Seven impenetrable particles of unequal masses

Point particles of masses 2, 1, 3, 6, 3, 6 and 2 keep that order in a hard box of length 1. H = −Σ(1/mᵢ)∂ᵢ², and ψ vanishes at every contact, so this is a billiard in a 7-simplex. Bound its ground energy E, in units of π².

Bounds are rounded outwards (lower ones down, upper ones up). Percentages come from the printed bounds.

Equal masses m are free fermions with E = 140/m, and adding mass lowers E, so 70/3 ≤ E ≤ 140.

Let s₀, …, s₇ be the gaps. Their product φ is positive, and its local energy Hφ/φ, whose minimum is a lower bound (Barta), is 1/(s₀s₁) + 2/(s₁s₂) + 2/(3s₂s₃) + 1/(3s₃s₄) + 2/(3s₄s₅) + 1/(3s₅s₆) + 1/(s₆s₇). Apply AM–GM with the weights (7, 8, 5, 3, 6, 3, 8)/40. The resulting monomial is least at s = (7, 15, 13, 8, 9, 9, 11, 8)/80, so π²E ≥ 8×40³/(7⁷·8²⁴·9¹⁸·11¹¹·13¹³·14⁷·15²⁰·16⁸·18¹²)^(1/40), or E ≥ 34.78.

Dropping the kinetic energy of every (k + 1)-th particle turns it into a wall that may stand anywhere. A block between walls costs e/length², and by Hölder the blocks together cost at least (Σ∛e)³. Unequal blocks are triangles and tetrahedra, certified by finite elements. Their e and all cube roots are rounded down.

k | frozen particles | blocks' masses and e | cost
1 | 1, 3, 5, 7 | (1) 1; (6) 1/6; (6) 1/6 | (1 + 0.550 + 0.550)³ ≥ 9.261
1 | 2, 4, 6 | (2) 1/2; (3) 1/3; (3) 1/3; (2) 1/2 | (0.793 + 0.693 + 0.693 + 0.793)³ ≥ 26.25
2 | 1, 4, 7 | (1, 3) 3.111; (3, 6) 1.214 | (1.459 + 1.066)³ ≥ 16.09
2 | 2, 5 | (2) 1/2; (3, 6) 1.214; (6, 2) 1.555 | (0.793 + 1.066 + 1.158)³ ≥ 27.46
2 | 3, 6 | (2, 1) 3.643; (6, 3) 1.214; (2) 1/2 | (1.538 + 1.066 + 0.793)³ ≥ 39.20
3 | 1, 5 | (1, 3, 6) 6.090; (6, 2) 1.555 | (1.826 + 1.158)³ ≥ 26.57
3 | 2, 6 | (2) 1/2; (3, 6, 3) 3.907; (2) 1/2 | (0.793 + 1.575 + 0.793)³ ≥ 31.58
3 | 3, 7 | (2, 1) 3.643; (6, 3, 6) 2.964 | (1.538 + 1.436)³ ≥ 26.30
3 | 4 | (2, 1, 3) 7.924; (3, 6, 2) 4.622 | (1.993 + 1.665)³ ≥ 48.94

Each particle moves in k of its k + 1 rows, so E ≥ 9.261 + 26.25 ≥ 35.51, E ≥ (16.09 + 27.46 + 39.20)/2 ≥ 41.37 and E ≥ (26.57 + 31.58 + 26.30 + 48.94)/3 ≥ 44.46. From above, try Πsᵃ, with a power a for each gap.

gap | adjacent Σ1/m | a | Σ(1/m)/(2a − 1) | mean s
s₀ | 1/2 | 5/4 | 1/3 | 3.5/30.5 = 0.115
s₁ | 1/2 + 1 = 3/2 | 7/4 | 3/5 | 4.5/30.5 = 0.148
s₂ | 1 + 1/3 = 4/3 | 7/4 | 8/15 | 4.5/30.5 = 0.148
s₃ | 1/3 + 1/6 = 1/2 | 5/4 | 1/3 | 3.5/30.5 = 0.115
s₄ | 1/6 + 1/3 = 1/2 | 5/4 | 1/3 | 3.5/30.5 = 0.115
s₅ | 1/3 + 1/6 = 1/2 | 5/4 | 1/3 | 3.5/30.5 = 0.115
s₆ | 1/6 + 1/2 = 2/3 | 3/2 | 1/3 | 4/30.5 = 0.131
s₇ | 1/2 | 5/4 | 1/3 | 3.5/30.5 = 0.115

With Σ(2a + 1) = 30.5 and the fourth column's sum, Dirichlet's integral gives π²E ≤ 29.5×28.5×(47/15)/4. A polynomial factor improves on it:

degree | terms | E ≤ | excess over 48.94 | time
0 | 1 | 66.73 | 36% | 4 ms
1 | 8 | 65.94 | 35% | 4 ms
2 | 36 | 60.68 | 24% | 5 ms
3 | 120 | 59.34 | 21% | 10 ms

So 48.94 ≤ E ≤ 59.34, where the lower bound is the cost of freezing particle 4, since each row is a bound by itself. The last trial state has the mean gaps (0.114, 0.162, 0.157, 0.114, 0.112, 0.111, 0.121, 0.109).